Saturation field of competing exchange on the simplex-decorated square-octagon lattice, J = (0.8, 0.4, −1, 1)

Spins 1/2 sit on the infinite square-octagon lattice with every site replaced by a fully connected group of sites, one for each of its bonds. Its 2D cell has twelve sites (A1 to A4, B1 to B8), and A4(0,−1) is A4 shifted by (0,−1) cells. Each cell's 18 bonds form four symmetry classes:
class 1, J₁ = 0.8: A1–B1, A1–B3, A2–B2, A2–B4, A3–B6, A3–B8, A4–B5, A4–B7 (making three-site paths)
class 2, J₂ = 0.4: B1–B3, B2–B4, B5–B7, B6–B8 (making dimers)
class 3, J₃ = −1: B1–B2, B3–B6, B4–B5, B7–B8 (making dimers)
class 4, J₄ = 1: A1–A4(0,−1), A2–A3(1,0) (making dimers)
H = Σ J Sᵢ·Sⱼ − h Σ Sᶻᵢ counts each bond once, with ħ = 1. Bound h*, the least h at which the fully polarized state is a ground state.

Bounds are rounded outwards (lower ones down, upper ones up), and a tiny safety margin can shift even round values. Gaps come from the printed bounds.

Let p₁, p₂, p₃, p₄ average the singlet projector Π = 1/4 − S·S by class, and n average ν = 1/2 − Sᶻ. A cell's energy exceeds the polarized state's by −6.4 p₁ − 1.6 p₂ + 4p₃ − 2p₄ + 12hn. Since 0 ≤ Πᵢⱼ ≤ νᵢ + νⱼ, and the antiferromagnetic couplings sum to 2.6 at A1 and 1.2 at B1, h* ≤ 2.6.

Give a magnon, or one flipped spin, the amplitudes u = 4, 4, 4, 4, −1, −1, −1, −1, −1, −1, −1, −1 on A1, A2, A3, A4, B1, B2, B3, B4, B5, B6, B7, B8, changing sign with each step along the first or second axis. A bond's Π is then (Δu)²/2, and by class Σ(Δu)² is 8 × 5² = 200, 0, 0 and 2 × 8² = 128. So h* ≥ (0.8 × 200 + 128)/(2 × 72) = 2.

A search for compact bound states of two, three or four magnons found none that beats one magnon.

Spread the coefficients of −6.4 p₁ − 1.6 p₂ + 4p₃ − 2p₄ + 12hn over a cluster to make an operator W, perhaps with added terms whose weights cancel over equivalent places. If W ≥ 0, then summing its symmetry copies shows that no state lies below the polarized one, so h* ≤ h. Here is one of 12 clusters tried with tuned weights, the best trade-off of bound and simplicity in its size range:
I, A1 with its three neighbours and two further sites: A1, A4(0,−1), B1, B3, B2, B6
The table has the best h at which a search by Newton's method certified each, to 0.001, with the number of free weights in brackets.
cluster | sites | equal weights | tuned weights | added pair terms | added three-site terms | gap relative to 2.000 | seconds
I | 6 | 2.751 | 2.001 (2) | none free | none free | 0.050% | 0.7

At h = 2.01, number the sites of I from 1 to 6 and share out these weights evenly:
Π, class 1, total −6.4: −6.4 over 1–3, 1–4
Π, class 2, total −1.6: −1.6 over 3–4
Π, class 3, total 4: 4 over 3–5, 4–6
Π, class 4, total −2: −2 over 1–2
ν, A sites, total 8.04: 6.04 over 1; 2 over 2
ν, B sites, total 16.08: 16.08 over 3, 4; 0 over 5, 6
With 1 to 6 flipped spins, W's lowest levels are 0.020, 0.82, 1.7, 5.0, 12, 24. Interval Cholesky factorization proves W ≥ 0.019 outside the polarized state, where it vanishes, so h* ≤ 2.01. The table's 2.001 comes from a separate certificate at that h, with the weights tuned to seven decimals.

The best upper bound is the table's entry for I with tuned weights, whose certificate isn't printed. So 2.000 ≤ h* ≤ 2.001. The two sides are only 0.001 apart.